What does it cost to align the spins of Au¹⁸⁺?

The gold ion Au¹⁸⁺ has 61 electrons and a fixed nucleus, with H = Σᵢ(−½∇ᵢ² − 79/rᵢ) + W (continuum, nonrelativistic, atomic units), where W sums 1/rᵢⱼ over 1830 pairs. Bound the lowest energy E(S) at total spin S = 1/2, 9/2, 19/2, 29/2, 37/2, 45/2, 51/2, 59/2 and 61/2, and compare it with the ground state's, E₀.

Bounds, including those on the percentage cost of full polarization, are rounded outwards (lower ones down, upper ones up). Gaps and percentages come from the printed numbers.

The Hartree–Fock determinant [Kr] 4d¹⁰ 4f¹⁴ 5s ²S gives E₀ ≤ −17750. A multiplet of spin S or more has a component with 61/2 + S electrons up and 61/2 − S down, which fill levels separately. Without W, shell n holds n² of each at −3120.5/n²:

S | up, by shell | down, by shell | Σ 1/(2n²) | E(S) ≥
1/2 | 1 + 4 + 9 + 16 + 1 | 1 + 4 + 9 + 16 | 201/50 | −25089
9/2 | 1 + 4 + 9 + 16 + 5 | 1 + 4 + 9 + 12 | 159/40 | −24808
19/2 | 1 + 4 + 9 + 16 + 10 | 1 + 4 + 9 + 7 | 627/160 | −24457
29/2 | 1 + 4 + 9 + 16 + 15 | 1 + 4 + 9 + 2 | 309/80 | −24106
37/2 | 1 + 4 + 9 + 16 + 19 | 1 + 4 + 7 | 848/225 | −23522
45/2 | 1 + 4 + 9 + 16 + 23 | 1 + 4 + 3 | 272/75 | −22635
51/2 | 1 + 4 + 9 + 16 + 25 + 1 | 1 + 4 | 253/72 | −21931
59/2 | 1 + 4 + 9 + 16 + 25 + 5 | 1 | 221/72 | −19157
61/2 | 1 + 4 + 9 + 16 + 25 + 6 | 0 | 31/12 | −16123

This already excludes S = 61/2 for the ground state. Smearing the 61 electrons to Gaussians of width s lowers their repulsion, and their difference from a screening charge (charges q shaped like exp(−r²/a²)) has a positive Coulomb energy. Dropping that square gives Onsager's inequality W ≥ Σᵢu(rᵢ) − D, with u(r) = maxₛ[Σq erf(r/√(a² + s²))/r − 1/(√(2π)s)] and D = ΣΣqq′/√(π(a² + a′²)). That leaves independent electrons, whose lowest levels we add up. In −½∇² − 79/r + u with no condition on the spin, (q, a) = (1.8, 0.019), (6.1, 0.055), (16.4, 0.14), (36.2, 0.39) gives D ≤ 6081.62 and, per electron, the lower bounds 1s² −2727.21, 2s² −472.84, 2p⁶ −456.91, 3s² −124.15, 3p⁶ −116.31, 3d¹⁰ −101.28, 4s² −39.01, 4p⁶ −35.53, 4d¹⁰ −28.99, 4f¹⁴ −20.09, 5s −17.35, so E₀ ≥ −11980.23 − 6081.62 ≥ −18062.

Refitting the screening for each S, and taking a determinant of that spin, brackets each excitation energy:

S | determinant | E(S) ≤ | E(S) ≥ | E(S) − E₀
1/2 | [Kr] 4d¹⁰ 4f¹⁴ 5s | −17750 | −18062 | 0 to 312
9/2 | [Kr] 4d¹⁰ 4f¹⁰ 5s 5p³ 5d | −17733 | −18041 | 0 to 329
19/2 | [Kr] 4d⁸ 4f⁷ 5s 5p³ 5d⁵ 5f | −17675 | −17974 | 0 to 387
29/2 | [Ar] 3d¹⁰ 4s² 4p⁴ 4d⁵ 4f⁷ 5s 5p³ 5d⁵ 5f⁶ | −17556 | −17843 | 0 to 506
37/2 | [Ar] 3d⁸ 4s 4p³ 4d⁵ 4f⁷ 5s 5p³ 5d⁵ 5f⁷ 6s 6p² | −17289 | −17560 | 190 to 773
45/2 | [Ne] 3s² 3p⁵ 3d⁵ 4s 4p³ 4d⁵ 4f⁷ 5s 5p³ 5d⁵ 5f⁷ 5g³ 6s 6p³ | −16836 | −17084 | 666 to 1226
51/2 | [Ne] 3s 3p³ 3d⁵ 4s 4p³ 4d⁵ 4f⁷ 5s 5p³ 5d⁵ 5f⁷ 5g⁶ 6s 6p³ | −16439 | −16667 | 1083 to 1623
59/2 | 1s² 2s 2p³ 3s 3p³ 3d⁵ 4s 4p³ 4d⁵ 4f⁷ 5s 5p³ 5d⁵ 5f⁷ 5g⁹ 6s 6p³ 6d | −14434 | −14611 | 3139 to 3628
61/2 | 1s 2s 2p³ 3s 3p³ 3d⁵ 4s 4p³ 4d⁵ 4f⁷ 5s 5p³ 5d⁵ 5f⁷ 5g⁹ 6s 6p³ 6d² | −11626 | −11773 | 5977 to 6436

Here are the certificates for four of these rows. For S = 29/2, (q, a) = (2.8, 0.023), (10.2, 0.077), (23.4, 0.21), (24.3, 0.64) and D ≤ 5544.71 (the unrounded sum of self-energies near 136, 539, 1040, 368 and cross terms near 401, 350, 120, 1204, 434, 953). For S = 37/2, (q, a) = (2.6, 0.022), (9.5, 0.073), (22.9, 0.21), (25.5, 0.69) and D ≤ 5191.78 (the unrounded sum of self-energies near 123, 493, 996, 376 and cross terms near 366, 318, 108, 1104, 394, 914). For S = 51/2, (q, a) = (2.4, 0.022), (8.9, 0.07), (17.2, 0.22), (32.1, 0.64) and D ≤ 4579.02 (the unrounded sum of self-energies near 104, 451, 536, 642 and cross terms near 328, 211, 136, 748, 501, 921). For S = 61/2, (q, a) = (2.4, 0.034), (8.8, 0.11), (19.3, 0.29), (29.9, 0.69) and D ≤ 3793.76 (the unrounded sum of self-energies near 67.6, 281, 512, 517 and cross terms near 207, 179, 117, 618, 425, 870). Lower bounds on the filled levels:

subshell | S = 29/2 | S = 37/2 | S = 51/2 | S = 61/2
1s | 1↑ 1↓ −2737.76 | 1↑ 1↓ −2749.58 | 1↑ 1↓ −2780.22 | 1↑ −2866.00
2s | 1↑ 1↓ −484.17 | 1↑ 1↓ −495.08 | 1↑ 1↓ −519.91 | 1↑ −563.27
2p | 3↑ 3↓ −468.15 | 3↑ 3↓ −479.38 | 3↑ 3↓ −505.28 | 3↑ −555.18
3s | 1↑ 1↓ −135.22 | 1↑ 1↓ −142.75 | 1↑ −157.83 | 1↑ −175.50
3p | 3↑ 3↓ −127.43 | 3↑ 3↓ −135.24 | 3↑ −151.14 | 3↑ −170.65
3d | 5↑ 5↓ −112.58 | 5↑ 3↓ −121.10 | 5↑ −139.03 | 5↑ −161.08
4s | 1↑ 1↓ −47.08 | 1↑ −51.20 | 1↑ −56.90 | 1↑ −63.74
4p | 3↑ 1↓ −43.58 | 3↑ −47.76 | 3↑ −53.67 | 3↑ −61.01
4d | 5↑ −37.07 | 5↑ −41.38 | 5↑ −47.81 | 5↑ −55.69
4f | 7↑ −28.47 | 7↑ −32.99 | 7↑ −40.33 | 7↑ −48.06
5s | 1↑ −20.17 | 1↑ −21.95 | 1↑ −23.48 | 1↑ −26.16
5p | 3↑ −18.65 | 3↑ −20.40 | 3↑ −21.94 | 3↑ −24.73
5d | 5↑ −15.92 | 5↑ −17.60 | 5↑ −19.17 | 5↑ −21.97
5f | 6↑ −12.55 | 7↑ −14.11 | 7↑ −15.62 | 7↑ −18.08
5g | empty | empty | 9↑ −11.50 | 9↑ −13.27
6s | empty | 1↑ −11.70 | 1↑ −12.17 | 1↑ −13.20
6p | empty | 2↑ −10.99 | empty | 3↑ −12.50
6d | empty | empty | empty | 2↑ −11.21

So E(29/2) ≥ −12297.72 − 5544.71 ≥ −17843, E(37/2) ≥ −12367.25 − 5191.78 ≥ −17560, E(51/2) ≥ −12087.77 − 4579.02 ≥ −16667 and E(61/2) ≥ −7978.61 − 3793.76 ≥ −11773. As −17560 > −17750, every ground state of Au¹⁸⁺ has S ≤ 35/2. S = 29/2 is not excluded: its determinant is 194 above the best one, but its gap is 287. Between neighbouring rows the bounds prove E(37/2) < E(45/2), E(45/2) < E(51/2), E(51/2) < E(59/2) and E(59/2) < E(61/2).

Each gap, split by evaluating the steps in the determinant, against its exchange energy X (uncertified):

S | gap | smearing loss | dropped square | the rest | X | gap/X
1/2 | 312 | 136 | 173 | 3 | 325 | 0.96
9/2 | 308 | 134 | 171 | 3 | 321 | 0.96
19/2 | 299 | 130 | 166 | 3 | 317 | 0.94
29/2 | 287 | 123 | 161 | 3 | 315 | 0.91
37/2 | 271 | 115 | 152 | 4 | 308 | 0.88
45/2 | 248 | 104 | 141 | 3 | 298 | 0.83
51/2 | 228 | 95 | 131 | 2 | 297 | 0.77
59/2 | 177 | 71 | 103 | 3 | 275 | 0.64
61/2 | 147 | 54 | 91 | 2 | 256 | 0.57

From S = 1/2 to 61/2 the antiparallel pairs, which no Fermi hole keeps apart, go from 930 to 0, and the smearing loss from 42% to 21% of X. Full polarization costs between 33.6% and 35.7% of the total binding energy.